Making a bootstrap see the offset charge of a loop of three Josephson junctions

Superconducting islands 1 and 2 and the ground, 0, are joined by the junctions 1–0 (area 2), 1–2 (area 0.5) and 2–0. A junction of the default area, 1, has capacitance C and Josephson energy 0.5, in units of e²/2C. A further capacitance 2C joins 1–2. H = 4(n − g)ᵀc⁻¹(n − g) + V, where c is the capacitance matrix in units of C, nⱼ = −i ∂/∂φⱼ counts Cooper pairs, with no cut-off, the offset charges are g = (0.3, 0), and
  V = −cos φ₁ − 0.5 cos φ₂ − 0.25 cos(φ₁ − φ₂).
Bound the ground energy E₀.

Bounds, including those on the charging energy, ε and the shift, are rounded outwards (lower ones down, upper ones up). Gaps and percentages come from the printed numbers.

Here c = [4.5, −2.5; −2.5, 3.5], so the charging energy at g = 0 is (28n₁² + 40n₁n₂ + 36n₂²)/19. With the offsets it is (700n₁² + 1000n₁n₂ + 900n₂² − 420n₁ − 300n₂ + 63)/475. With uⱼ = exp(iφⱼ), n − g has the same commutators as n, so squares alone can't prove more than the ground energy at g = 0. But charges are integers, which makes each of these products P nonnegative:
  n₁(n₁ − 1), n₂(n₂ − 1), (n₁ + n₂)(n₁ + n₂ − 1), (n₁ − n₂)(n₁ − n₂ − 1)

Subtracting
  0.1(n₁ + n₂)(n₁ + n₂ − 1)
leaves the charging energy (1305n₁² + 1810n₁n₂ + 1705n₂² − 745n₁ − 505n₂ + 126)/950, which is at least 0.0206 for all real n. Its offset can only raise the energy, so E₀ ≥ 0.0206 + min ε, where ε is the local energy of any exp F under (261n₁² + 362n₁n₂ + 341n₂²)/190 + V. Take
  F = 0.45 cos φ₁ + 0.21 cos φ₂ + 0.22 cos(φ₁ − φ₂)
  ∂₁F = −0.45 sin φ₁ − 0.22 sin(φ₁ − φ₂)
  ∂₂F = −0.21 sin φ₂ + 0.22 sin(φ₁ − φ₂)
  ε = (−795066 − 1598840 cos φ₁ − 626200 cos φ₂ + 528525 cos 2φ₁ + 342090 cos(φ₁ + φ₂) − 236090 cos(φ₁ − φ₂) + 150381 cos 2φ₂ + 158400 cos(2φ₁ − φ₂) + 147840 cos(φ₁ − 2φ₂) + 116160 cos(2φ₁ − 2φ₂))/3800000
A sum of squares proves ε ≥ −0.65, so E₀ ≥ −0.6294. With more harmonics,
  F = 0.6 cos φ₁ + 0.22 cos φ₂ − 0.02 cos 2φ₁ − 0.02 cos(φ₁ + φ₂) + 0.23 cos(φ₁ − φ₂) − 0.02 cos(2φ₁ − φ₂)
  ε = (−310570 − 157316 cos φ₁ − 129944 cos φ₂ + 131878 cos 2φ₁ + 26740 cos(φ₁ + φ₂) − 62268 cos(φ₁ − φ₂) + 39421 cos 2φ₂ − 30596 cos 3φ₁ − 34484 cos(2φ₁ + φ₂) − 2936 cos(2φ₁ − φ₂) − 11484 cos(φ₁ + 2φ₂) + 39756 cos(φ₁ − 2φ₂) + 1044 cos 4φ₁ + 1768 cos(3φ₁ + φ₂) − 24140 cos(3φ₁ − φ₂) + 964 cos(2φ₁ + 2φ₂) + 32202 cos(2φ₁ − 2φ₂) + 1364 cos(4φ₁ − φ₂) − 7360 cos(3φ₁ − 2φ₂) + 661 cos(4φ₁ − 2φ₂))/950000
Now ε ≥ −0.58, so E₀ ≥ −0.5594. On the charge states (−1, 0), (0, 0), (0, 1), (1, −1), (1, 0),
  H = [1183/475, −0.5, 0, 0, 0; −0.5, 63/475, −0.25, −0.125, −0.5; 0, −0.25, 663/475, 0, −0.125; 0, −0.125, 0, 543/475, −0.25; 0, −0.5, −0.125, −0.25, 343/475],
and the vector (0.18, 1, 0.19, 0.18, 0.55) gives E₀ ≤ −0.303.

Level L imposes ⟨O†O⟩ ≥ 0 on products of up to L of V's exponentials, or up to L − 1 and one charge, and ⟨O†PO⟩ ≥ 0 on products of up to L − 1. The duals are checked exactly. The gap is the distance to the best upper bound, relative to the shift E₀(g) − E₀(0) ≈ 0.0403.

L | free moments | lower bound without P | with P | gap | seconds
1 | 20 | −0.622 | −0.619 | 5.5 | 0.04
2 | 98 | −0.45491 | −0.41666 | 0.44 | 0.5
3 | 248 | −0.4410 | −0.39993 | 0.020 | 10

A trial state with all |nⱼ| ≤ 15 gives E₀ ≤ −0.39911. At g = 0, the last bound without P and a similar trial state put E₀(0) in [−0.4410, −0.43945], so the shift lies in [0.03952, 0.04189]. At level 2 the heaviest term with P is about 0.52 O†PO, with P = (n₁ + n₂)(n₁ + n₂ − 1) and O ≈ 1 − 0.1u₁ − 0.1u₂ − 0.2u₁⁻¹ − 0.2u₁u₂⁻¹ + 0.1u₁⁻¹u₂, rounded to tenths and without any smaller terms.

kept at level 2 (selected cases) | lower bound | part of the full gain
no P | −0.45491 | 0%
only ⟨P⟩ ≥ 0 | −0.45481 | 0.3%
only single islands' P | −0.42893 | 67.9%
only P = n₁(n₁ − 1) | −0.42976 | 65.8%
only P = n₂(n₂ − 1) | −0.45491 | 0%
only P = (n₁ + n₂)(n₁ + n₂ − 1) | −0.41910 | 93.6%
everything | −0.41666 | 100%

The last optimum without P has ⟨n⟩ = g, and its least ⟨P⟩ is ⟨(n₁ + n₂)(n₁ + n₂ − 1)⟩ = −0.0081, which no integer charge allows.

As the first offset varies:

g₁ | E₀, from level 2 and a trial state
0 | [−0.455, −0.439]
0.1 | [−0.454, −0.433]
0.2 | [−0.440, −0.418]
0.4 | [−0.395, −0.381]